A stack of two layers of electrons and holes

Fermions with the Coulomb interaction fill parallel planes, each with density 1/(πr_s²) and a neutralizing background in that plane, with no tunnelling. In Hartree units, we bound the ground-state energy per particle, ε, for d = 1.5, 4 and 10.

Layer | Height z | Charge | r_s | Flavours | Principal masses
1 | 0 | −1 | 6 | 4 | 2, 18
2 | d | 1 | 5 | 1 | 5

Bounds on ε are rounded outwards (lower ones down, upper ones up). Gaps and the trial's gain come from the printed numbers.

A layer with ν flavours has kinetic energy at least t = 1/(ν m r_s²), and its Fermi sea has the exchange energy −8/(3π√ν r_s), with m the masses' geometric mean and exchange reduced by the ellipse. From above, each layer is independently a sea, a polarized sea or a crystal (a polarized determinant of Gaussians on a triangular lattice). Let x be its share of the particles.

Layer | Share x | t | Exchange | Best state | Kinetic | Potential
1 | 25/61 | 0.00116 | −0.0657 | crystal | 0.0183 | −0.1688
2 | 36/61 | 0.00800 | −0.170 | crystal | 0.0189 | −0.2026
So Σxt = 0.0052 and ε ≤ −0.170.

From below (Onsager, Lieb–Narnhofer), smear each charge of layer i, and its background, over a ball of radius Rᵢ, and let zᵢⱼ be the layers' distances. By Newton's theorem that can only lower repulsion, and leaves attraction alone if Rᵢ + Rⱼ ≤ zᵢⱼ. The smeared energy is positive, once the self-energies 3x/(5R) are added. A sheet's potential is −2πn|z|, so unsmearing the backgrounds costs xᵢ⟨|zᵢⱼ + h − h′| − zᵢⱼ⟩/r_s,j² for each ordered pair of layers, h and h′ being heights in their balls. Within a layer that's 18xR/(35r_s²). For hollow shells 3/5 and 18/35 become 1/2 and 2/3.

d = 1.5 | 1 | 2
R | 0.68 | 0.82
R/r_s | 0.11 | 0.16
self-energy | 0.3616 | 0.4318
own background | 0.0040 | 0.0100
Opposite charges about touch for 1–2 (0.68 + 0.82 ≤ 1.5). No two layers' balls overlap. So ε ≥ 0.0052 − 0.7934 − 0.0140, which certifies −0.803.

d = 4 | 1 | 2
R | 1.86 | 2.14
R/r_s | 0.31 | 0.43
self-energy | 0.1322 | 0.1655
own background | 0.0109 | 0.0260
Opposite charges about touch for 1–2 (1.86 + 2.14 ≤ 4). No two layers' balls overlap. So ε ≥ 0.0052 − 0.2977 − 0.0369, which certifies −0.330.

d = 10 | 1 | 2
R | 5.2 | 4.8
R/r_s | 0.87 | 0.96
self-energy | 0.0473 | 0.0738
own background | 0.0304 | 0.0583
Opposite charges about touch for 1–2 (5.2 + 4.8 ≤ 10). No two layers' balls overlap. So ε ≥ 0.0052 − 0.1211 − 0.0887, which certifies −0.205.

ε ≥ | d = 1.5 | d = 4 | d = 10
equal shells | −0.679 (R = 0.75) | −0.292 (R = 2) | −0.211 (R = 4.6)
unequal shells | −0.675 | −0.291 | −0.210
unequal balls | −0.803 | −0.330 | −0.205
best gap/0.175, the trial's gain over Σxt | 289% | 69% | 20%